How low can the lattice energy of rigid-ion Li₂SiF₆ be, over all crystal structures?

Ions are modelled as classical hard spheres with central point charges: Li⁺ of radius 0.75 Å, Si⁴⁺ of radius 0.35 Å and F⁻ of radius 1.35 Å. Two ions that don't overlap have the energy Z_i Z_j/r, with r in Å, so the unit is e²/(4πε₀ Å), about 14.4 eV. The radii only define a model, which needn't reproduce a real compound. Bound E₀, the infimum of the Ewald energy per formula unit over all periodic arrangements with the composition Li₂SiF₆, at any density and with any cell.

Bounds are rounded outwards (lower ones down, upper ones up), and the separate crystals' energies up. Gaps come from the printed bounds, as does the final percentage saved, which is rounded up.

Onsager spreads each charge over its ion's surface. By Newton's theorem no pair energy changes, and the total with the self-energies Z²/(2R) is a nonnegative field energy. So E₀ ≥ −(2/0.75 + 16/0.35 + 6/1.35)/2 ≈ −(2.6667 + 45.7143 + 4.4444)/2 ≥ −26.5. Shells of like sign may overlap, since that only lowers their repulsion. So the cations' shells can grow by δ if the anions' shrink by δ. The best δ solves 2/(0.75 + δ)² + 16/(0.35 + δ)² = 6/(1.35 − δ)², and δ = 0.72 gives E₀ ≥ −(2/1.47 + 16/1.07 + 6/0.63)/2 ≈ −(1.3605 + 14.9533 + 9.5238)/2 ≥ −12.92.

The contact distances are Li–Li 1.5, Li–Si 1.1, Li–F 2.1, Si–Si 0.7, Si–F 1.7, F–F 2.7, and the radius ratios are 0.56 and 0.26. Each structure type (or its antitype) below has its free parameters tuned within a range and is shrunk until ions touch. Only the nearest shells are listed.
type | F around Li | F around Si | touching, to 0.5% | volume (Å³) | E, at most
K₂PtCl₆ | 12 at 3.14, 12 at 5.17 | 6 at 1.91, 24 at 5.08 | F–F | 173 | −8.400
The first is Fm-3m with a = 8.839, Li at (1/4, 1/4, 1/4), Si at (0, 0, 0), F at (0.216, 0, 0). Separate crystals, 2 LiF (rock salt type, −0.832 each) + SiF₄ (SiF₄ type, −7.505), give −9.169, which is lower.
The K₂PtCl₆ type lies 4.52 above the better smearing bound. No shells overlap in it, so all of that is field energy.

More generally, replace each pair energy by a smooth h_ij(r) that is no larger beyond contact. If the matrix of Fourier transforms ĥ_ij(k) is positive semidefinite, the sum of h over all pairs and self-pairs is a sum of squares over k, so E₀ ≥ −[2h_LiLi(0) + h_SiSi(0) + 6h_FF(0)]/2. A semidefinite program takes h_ij as a Gaussian-smoothed pair energy plus a polynomial in r² times a Gaussian, and interval arithmetic verifies it. Its dual is the relaxed optimum, a set of neighbour shells (uncertified, and counted only above 0.02 neighbours) that no crystal need have. Gaps are relative to the best lattice energy found.
method | F touching Li | F touching Si | h_LiLi(0), h_SiSi(0), h_FF(0) | lower bound | gap | seconds (per Gaussian width)
ionic radii | – | – | 1.333, 45.714, 0.741 | −26.5 | 189% | –
shifted radii | – | – | 0.680, 14.953, 1.587 | −12.92 | 41% | –
degree 3 | 1.68 | 7.74 | 0.5075, 10.1551, 1.5753 | −10.32 | 13% | 0.5
degree 7 | 1.79 | 7.28 | 0.517, 10.390, 1.471 | −10.125 | 10% | 1.5
degree 15 | 1.79 | 7.22 | 0.515, 10.357, 1.471 | −10.107 | 10% | 3.1
degree 23 | 1.79 | 7.22 | 0.515, 10.357, 1.471 | −10.107 | 10% | 4.2
So −10.107 ≤ E₀ ≤ −9.169.

nearest shells | relaxed optimum | K₂PtCl₆ type
Li around Li | 1.16 at 5.33, 3.41 at 7.48 | 6 at 4.42, 12 at 6.25
Si around Li | 1.24 at 3.93, 1.79 at 4.91 | 4 at 3.83, 12 at 7.33
F around Li | 1.79 at 2.10, 7.4 at 4.22 | 12 at 3.14, 12 at 5.17
Si around Si | 4.79 at 3.55, 10 at 4.48 | 12 at 6.25, 6 at 8.84
F around Si | 7.22 at 1.70, 35.8 at 3.83 | 6 at 1.91, 24 at 5.08
F around F | 11.7 at 2.70, 17 at 4.23 | 4 at 2.70, 4 at 3.55
Without the hard cores between like charges, the bound falls to −11.62, and the optimum has F–F pairs at 1.69.

So forming Li₂SiF₆ from the separate crystals above can save at most 11% of their lattice energy.